Local energies of the spin-1 Ising cross-coupled ladder with a field along x

Each cell n ∈ ℤ has spins aₙ and bₙ of length 1 (ħ = 1), and

H = Σₙ [aᶻₙaᶻₙ₊₁ + bᶻₙbᶻₙ₊₁ + 0.5 (aᶻₙbᶻₙ + aᶻₙbᶻₙ₊₁ + bᶻₙaᶻₙ₊₁) − aˣₙ − bˣₙ].

Bound the ground-state energy per cell, e, by Barta's inequality with Jastrow functions.

Bounds are rounded outwards (lower ones down, upper ones and ⟨H⟩ up), but a fraction's decimal after ≈ is rounded to the nearest. Gaps come from the printed bounds.

No off-diagonal element in the z basis is positive. The ground state is then nonnegative, so for any ψ > 0, e is an average of the local energy Hψ/ψ per cell over configurations, and at least its minimum. For spins of length s and z component m, put ψ = φ Π √binomial(2s, s + m). A step from m to m ± 1 then contributes s ∓ m in place of a square root. A pattern lists the sites in the order a₁, b₁, a₂, … and repeats. In patterns, +, 0 and − are m = 1, 0 and −1.

For φ = 1 the local energy is 1.5 on ++, −1 on +0, −1.5 on +−, −2 on 00, −3.25 on ++0−, −4.5 on ++−− and −3.5 on +−−+, and a search of all patterns finds nothing lower than −4.5.

For φ = Πₙ u^((aᶻₙ)² + (bᶻₙ)²), lowering aᶻₙ multiplies φ by u^(−2aᶻₙ + 1); lowering bᶻₙ, by u^(−2bᶻₙ + 1) (with the values before the move).

pattern | local energy | at u = 7/4
++ | 3.5 − 2u⁻¹ | 2.3571
+0 | 1 − u⁻¹ − u | −1.3214
+− | 0.5 − 2u⁻¹ | −0.6429
00 | −2u | −3.5000
++−− | −2.5 − 2u⁻¹ | −3.6429
+0−0 | −1 − u⁻¹ − u | −3.3214

Each piece of the local energy depends on at most four consecutive spins, so a configuration is a path through overlapping words, and the lowest is a cycle. The table shows a few, including the lowest from a search of them all, the pattern ++−−, so e ≥ −51/14 ≈ −3.6429.

For φ = Πₙ u^((aᶻₙ)² + (bᶻₙ)²) v^(aᶻₙbᶻₙ) w^(bᶻₙaᶻₙ₊₁), lowering aᶻₙ multiplies φ by u^(−2aᶻₙ + 1) v^(−bᶻₙ) w^(−bᶻₙ₋₁); lowering bᶻₙ, by u^(−2bᶻₙ + 1) v^(−aᶻₙ) w^(−aᶻₙ₊₁).

pattern | local energy | at u = 8/5, v = 11/9, w = 5/6
++ | 3.5 − 2u⁻¹v⁻¹w⁻¹ | 2.2727
+0 | 1 − u⁻¹ − 0.5(uv⁻¹w⁻¹ + uvw) | −1.2253
+− | 0.5 − 2u⁻¹vw | −0.7731
00 | −2u | −3.2000
++−− | −2.5 − 2u⁻¹v⁻¹w | −3.3523
+0−0 | −1 − u⁻¹ − 0.5(uv⁻¹w + uvw⁻¹) | −3.3438
+−−+ | −1.5 − 2u⁻¹vw⁻¹ | −3.3333

With words of four spins, the search finds no cycle below the pattern ++−−, so e ≥ −295/88 ≈ −3.3523.

For φ = Πₙ u^((aᶻₙ)² + (bᶻₙ)²) v^(aᶻₙbᶻₙ) w^(aᶻₙaᶻₙ₊₁ + bᶻₙbᶻₙ₊₁) t^(bᶻₙaᶻₙ₊₁), lowering aᶻₙ multiplies φ by u^(−2aᶻₙ + 1) v^(−bᶻₙ) w^(−aᶻₙ₋₁ − aᶻₙ₊₁) t^(−bᶻₙ₋₁); lowering bᶻₙ, by u^(−2bᶻₙ + 1) v^(−aᶻₙ) w^(−bᶻₙ₋₁ − bᶻₙ₊₁) t^(−aᶻₙ₊₁).

pattern | local energy | at u = 4/3, v = 5/4, w = 3/4, t = 4/5
++ | 3.5 − 2u⁻¹v⁻¹w⁻²t⁻¹ | 0.8333
+0 | 1 − u⁻¹w⁻² − 0.5(uv⁻¹t⁻¹ + uvt) | −1.6667
+− | 0.5 − 2u⁻¹vw⁻²t | −2.1667
00 | −2u | −2.6667
++−− | −2.5 − 2u⁻¹v⁻¹w²t | −3.0400
+00− | −0.5 − u⁻¹t − 0.5(uv⁻¹w² + uvw⁻²) | −2.8815
+0−0 | −1 − u⁻¹w² − 0.5(uv⁻¹t + uvt⁻¹) | −2.8902
+−−+ | −1.5 − 2u⁻¹vw²t⁻¹ | −2.8184

With words of five spins, the search finds no cycle below the pattern ++−−, so e ≥ −3.04.

A matrix-product state of bond dimension 32 gives e ≤ −2.904. Each row below optimizes one factor for every product of z components of its type and of even degree. Distances count places in the order above. The factors printed above were simplified, so a row of the same type can do better. A gap is the distance to −2.904 as a fraction of |e| ≈ 2.904.

products | factors | e ≥ | gap | some lowest patterns | ⟨H⟩ in ψ | time
one site | 2 | −3.609 | 24% | 00, ++−− | −1.695 | 0.01 s
pairs, distance ≤ 1 | 4 | −3.348 | 15% | ++−−, +0−0, +−−+ | −1.827 | 0.02 s
pairs, distance ≤ 2 | 6 | −3.022 | 4.1% | ++−−, +−−+, ++0−+0−−0+−0 | −2.457 | 0.02 s
pairs, distance ≤ 3 | 8 | −2.959 | 1.9% | ++0−, ++−0, ++−− | −2.655 | 0.07 s
pairs, distance ≤ 4 | 10 | −2.952 | 1.7% | ++−−, +−−+, ++−−0+−0 | not computed | 0.5 s
degree ≤ 4, distance ≤ 1 | 6 | −3.338 | 15% | 00, ++−−, +0−0 | −1.816 | 0.02 s
degree ≤ 4, distance ≤ 2 | 16 | −2.974 | 2.4% | 00, ++−−, +00− | −2.615 | 0.08 s

So local energies and that state give −2.952 ≤ e ≤ −2.904. The lower bound comes from the optimized factors of the row “pairs, distance ≤ 4”, by a separate certificate that is not printed. For comparison, locally translation-invariant density matrices on four spins give e ≥ −2.916 (0.07 s), a gap of 0.012, which is 4.0 times narrower than the 0.048 of local energies. Altogether, with those density matrices, −2.916 ≤ e ≤ −2.904.